The first electron miniband of an InAs/InP superlattice with four layers in 13 nm

At zero in-plane momentum, an electron's envelope u(z) has H = −(d/dz) p (d/dz) + V, with p = (38.1/m) meV nm² for a relative mass m. These model layers repeat without end:

layer | material | d (nm) | V (meV) | m
1 | InP | 1.5 | 600 | 0.08
2 | InAs | 3.5 | 0 | 0.023
3 | InP | 3 | 600 | 0.08
4 | InAs | 5 | 0 | 0.023

Enclose miniband 1 for all Bloch vectors, in meV.

All bounds are rounded outwards (lower ones down, upper ones up). Widths, gaps and percentages come from the printed bounds.

A free (Neumann) cut lets u jump, so it can only lower the levels. A hard (Dirichlet) one forces u = 0, and can only raise them. Neither leaves any dependence on the Bloch vector. Cutting all four interfaces leaves boxes with levels V + p(jπ/d)², from j = 0 if free and j = 1 if hard. Here p ≈ 476.3, 1656.5, 476.3, 1656.5 and pπ²/d² ≈ 2089, 1335, 522.3, 654.0. Rounded outwards, the free levels start 0, 0 and the hard ones 654, 1123.

Cutting through the middles of layers 1 and 3 leaves two wells.

between layers | lowest free levels ≥ | lowest hard levels ≤
1 and 3 | 171.2 | 273.3
3 and 1 | 122.2, 627.8 | 183.9, 902.7

Sorted, these put miniband 1 in [122.2, 183.9] and miniband 2 above 171.2, which doesn't separate them.

Each level is certified by a count. A layer's solution with end values u and w gives ⟨H − E⟩ = a(u² + w²) − 2buw, where q = √(|E − V|/p), a = pq cot qd and b = pq/sin qd (hyperbolic if E < V). Adding these forms gives an exact Schur complement, a cyclic matrix in which neighbouring interfaces couple by −b (the last by +b if u is antiperiodic). So the levels below E number Σ ⌊qd/π⌋, over layers with E > V, plus that matrix's negative pivots (Wittrick–Williams).

By Floquet theory the bottom of miniband 1 is the first periodic level. At E = 135.8, with p and q unrounded in the later columns:

layer | E − V | q | qd | a | b
1 | −464.2 | 0.9873 | 1.481 | 521.481 | 225.537
2 | 135.8 | 0.2863 | 1.002 | 303.124 | 562.885
3 | −464.2 | 0.9873 | 2.962 | 472.709 | 48.772
4 | 135.8 | 0.2863 | 1.432 | 66.450 | 478.927

From the interface before layer 1, the diagonal is 587.931, 824.605, 775.833, 539.159 and the corner entry −478.927. These rounded entries have pivots 588, 738, 347, 0.35, of the same signs as the exact ones, so the count is 0 + 0 = 0 and the bottom is above 135.8.

The top of miniband 1 is the first antiperiodic level. At E = 144.1:

layer | E − V | q | qd | a | b
1 | −455.9 | 0.9784 | 1.468 | 518.24 | 226.84
2 | 144.1 | 0.2949 | 1.032 | 291.88 | 569.12
3 | −455.9 | 0.9784 | 2.935 | 468.60 | 49.64
4 | 144.1 | 0.2949 | 1.475 | 47.10 | 490.84

From the interface before layer 1, the diagonal is 565.34, 810.12, 760.48, 515.70 and the corner entry 490.84. These rounded entries have pivots 565, 719, 310, −0.79, of the same signs as the exact ones, so the count is 0 + 1 = 1 and the top is below 144.1.

Bisecting on the same count gives the levels for each choice of cut:

cut at | bottom ≥ | top ≤ | excess over the last row's width | time
every interface | 0 | 654 | 7876% | –
every barrier | 122.2 | 183.9 | 652% | 88 ms
middle of layer 1 only | 126.3 | 175.8 | 504% | 30 ms on average
middle of layer 2 only | 131.5 | 151.0 | 138% | –
middle of layer 3 only | 134.7 | 145.7 | 34% | –
middle of layer 4 only | 132.4 | 213.1 | 884% | –
no cut | 135.83 | 144.03 | – | 30 ms

The free cut in layer 1 loses about 9.5 at the bottom. Adding γu² just after it and subtracting γu² just before it changes nothing in the uncut crystal, but makes the bound 132.46 at γ = −87, 135.81 at γ = −170 and 84.50 at γ = −350 meV nm. These γ are chosen from the uncut crystal's edge state, as about half, once and twice its p(du/dz)/u ≈ −174 there.

With no cut, the bottom is also at most 135.84 and the top at least 144.02, so the width lies in [8.18, 8.20]. Miniband 2 starts in [222.48, 222.49], so the gap above lies in [78.45, 78.47].